A one-dimensional mixture of three Bose gases and two Fermi gases with contact repulsion

Spinless particles fill an infinite line, with ħ = 1, total density 1 and pair potentials λc δ(x − x′). We bound the ground-state energy per particle, E, at λ = 0.05, 0.1, 1 and 5.

Species | Density | Mass | c with A | c with B | c with C | c with D | c with E
A (boson) | 0.3 | 1 | 4 | 1 | 3 | 3 | 3
B (boson) | 0.1 | 1 | 1 | 8 | 4 | 6 | 1
C (boson) | 0.3 | 4 | 3 | 4 | 3 | 3 | 0
D (fermion) | 0.2 | 0.5 | 3 | 6 | 3 | – | 4
E (fermion) | 0.1 | 1 | 3 | 1 | 0 | 4 | –

Bounds on E and e(γ) are rounded outwards (lower ones down, upper ones up). Gaps come from the printed numbers.

A Lieb–Liniger gas of density n, inverse mass μ and coupling g has the energy density μn³e(γ)/2, with γ = g/(μn). Here e rises from γ at weak coupling to π²/3, and is enclosed from its integral equation, at the unrounded γ. The lowest state of any symmetry is bosonic, so this is a lower bound for any set of species that share μ and g. Split H into such pieces, where the μ's of those that hold a species add to at most its 1/mass, and the g's of those that hold a pair to at most its λc. The pieces' energies add to a lower bound. Like fermions never meet, so their coupling counts as ∞.

λ | Piece | n | μ | g | γ | e(γ) ≥ | Energy
0.05 | ABCD | 0.9 | 0.089 | 0.05 | 0.624 | 0.4398 | 0.01427
0.05 | ACD | 0.8 | 0.161 | 0.1 | 0.776 | 0.5245 | 0.02162
0.05 | BDE | 0.4 | 0.05 | 0.05 | 2.50 | 1.211 | 0.00194
0.05 | AE | 0.4 | 0.28 | 0.05 | 0.446 | 0.3326 | 0.00298
0.05 | BD | 0.3 | 0.13 | 0.2 | 5.13 | 1.789 | 0.00314
0.05 | DE | 0.3 | 0.082 | 0.15 | 6.10 | 1.931 | 0.00214
0.05 | B | 0.1 | 0.731 | 0.1 | 1.37 | 0.8072 | 0.00030
0.05 | D | 0.2 | 1.488 | ∞ | ∞ | 3.289 | 0.01958
0.05 | E | 0.1 | 0.588 | ∞ | ∞ | 3.289 | 0.00097
So E ≥ 0.0669. Unused coupling: AE 0.1, BC 0.15.
0.1 | ABCD | 0.9 | 0.095 | 0.1 | 1.17 | 0.7194 | 0.0249
0.1 | ACD | 0.8 | 0.155 | 0.2 | 1.61 | 0.9074 | 0.0360
0.1 | BDE | 0.4 | 0.1 | 0.1 | 2.50 | 1.211 | 0.0039
0.1 | AE | 0.4 | 0.56 | 0.1 | 0.446 | 0.3326 | 0.0060
0.1 | BD | 0.3 | 0.25 | 0.4 | 5.33 | 1.822 | 0.0061
0.1 | DE | 0.3 | 0.16 | 0.3 | 6.25 | 1.951 | 0.0042
0.1 | B | 0.1 | 0.555 | 0.2 | 3.60 | 1.498 | 0.0004
0.1 | D | 0.2 | 1.24 | ∞ | ∞ | 3.289 | 0.0163
0.1 | E | 0.1 | 0.18 | ∞ | ∞ | 3.289 | 0.0003
So E ≥ 0.098. Unused coupling: AE 0.2, BC 0.3.
1 | ABCD | 0.9 | 0.21 | 1 | 5.29 | 1.815 | 0.1389
1 | ACD | 0.8 | 0.04 | 0.24 | 7.50 | 2.096 | 0.0215
1 | ADE | 0.6 | 0.65 | 1.76 | 4.51 | 1.684 | 0.1182
1 | BDE | 0.4 | 0.19 | 1 | 13.2 | 2.493 | 0.0152
1 | AE | 0.4 | 0.0975 | 1 | 25.6 | 2.833 | 0.0088
1 | BD | 0.3 | 0.596 | 4 | 22.4 | 2.776 | 0.0223
1 | DE | 0.3 | 0.056 | 1.24 | 73.8 | 3.118 | 0.0024
1 | B | 0.1 | 0.004 | 2 | 5000 | 3.287 | 7×10⁻⁶
1 | D | 0.2 | 0.258 | ∞ | ∞ | 3.289 | 0.0034
1 | E | 0.1 | 0.0065 | ∞ | ∞ | 3.289 | 0.00001
So E ≥ 0.330. Unused coupling: AC 1.76, AE 0.24, BC 3, CC 1.76, CD 1.76.
5 | ABCD | 0.9 | 0.25 | 3.8 | 16.9 | 2.638 | 0.2404
5 | ABDE | 0.7 | 0.15 | 1.18 | 11.2 | 2.391 | 0.0615
5 | ADE | 0.6 | 0.6 | 10 | 27.8 | 2.865 | 0.1857
5 | BDE | 0.4 | 0.25 | 3.82 | 38.2 | 2.971 | 0.0238
5 | BD | 0.3 | 0.35 | 21.2 | 202 | 3.225 | 0.0152
5 | D | 0.2 | 0.4 | ∞ | ∞ | 3.289 | 0.0053
So E ≥ 0.531. Unused coupling: AA 5.02, AB 0.02, AC 11.2, AD 0.02, AE 3.82, BB 10, BC 16.2, CC 11.2, CD 11.2, DE 5.

From above, a group of species shares one Lieb–Liniger wavefunction, with μ averaged over its particles and g over its pairs. Groups that overlap are independent, and add the mean field λc n n′ for each two of their species. Separate domains divide the line; n is then the density inside one, and its energy is weighted by its share.

λ | Group | Domain (share) | n | μ | g | γ | e(γ) ≤ | Energy
0.05 | ABC | 1 (1) | 0.7 | 19/28 | 31/196 | 0.333 | 0.2586 | 0.03009
0.05 | D | 1 (1) | 0.2 | 2 | ∞ | ∞ | 3.290 | 0.02632
0.05 | E | 1 (1) | 0.1 | 1 | ∞ | ∞ | 3.290 | 0.00165
Mean field adds 0.03300, so E ≤ 0.0911.
0.1 | ABC | 1 (1) | 0.7 | 19/28 | 31/98 | 0.666 | 0.4637 | 0.0540
0.1 | D | 1 (1) | 0.2 | 2 | ∞ | ∞ | 3.290 | 0.0263
0.1 | E | 1 (1) | 0.1 | 1 | ∞ | ∞ | 3.290 | 0.0016
Mean field adds 0.0660, so E ≤ 0.148.
1 | A | 1 (0.37) | 30/37 | 1 | 4 | 4.93 | 1.758 | 0.1734
1 | B | 1 (0.37) | 10/37 | 1 | 8 | 29.6 | 2.889 | 0.0106
1 | C | 2 (0.26) | 15/13 | 0.25 | 3 | 10.4 | 2.339 | 0.1168
1 | E | 2 (0.26) | 5/13 | 1 | ∞ | ∞ | 3.290 | 0.0243
1 | D | 3 (0.37) | 20/37 | 2 | ∞ | ∞ | 3.290 | 0.1923
Mean field adds 0.0811, so E ≤ 0.599.
5 | AB | 1 (0.45) | 8/9 | 1 | 15.625 | 17.6 | 2.660 | 0.4203
5 | C | 2 (0.24) | 1.25 | 0.25 | 15 | 48.0 | 3.033 | 0.1777
5 | E | 2 (0.24) | 5/12 | 1 | ∞ | ∞ | 3.290 | 0.0286
5 | D | 3 (0.31) | 20/31 | 2 | ∞ | ∞ | 3.290 | 0.2739
So E ≤ 0.901.

Method | λ = 0.05 | λ = 0.1 | λ = 1 | λ = 5
E ≥, pieces of one species (0.04 s per λ) | 0.0385 | 0.045 | 0.073 | 0.082
E ≥, pieces of up to two species (0.2 s) | 0.0523 | 0.072 | 0.211 | 0.278
E ≥, pieces of up to three species (0.3 s) | 0.0652 | 0.095 | 0.308 | 0.465
E ≥, pieces of up to four species (0.3 s) | 0.0669 | 0.098 | 0.330 | 0.531
E ≥, pieces of up to five species (0.3 s) | 0.0669 | 0.098 | 0.330 | 0.531
E ≤, all independent | 0.0926 | 0.154 | 1.154 | 5.483
E ≤, one group | 1.6039 | 1.604 | 1.604 | 1.604
E ≤, all apart | 0.2839 | 0.384 | 0.952 | 1.257
E ≤, best grouping | 0.0911 | 0.148 | 0.599 | 0.901
best gap/upper bound | 27% | 34% | 45% | 41%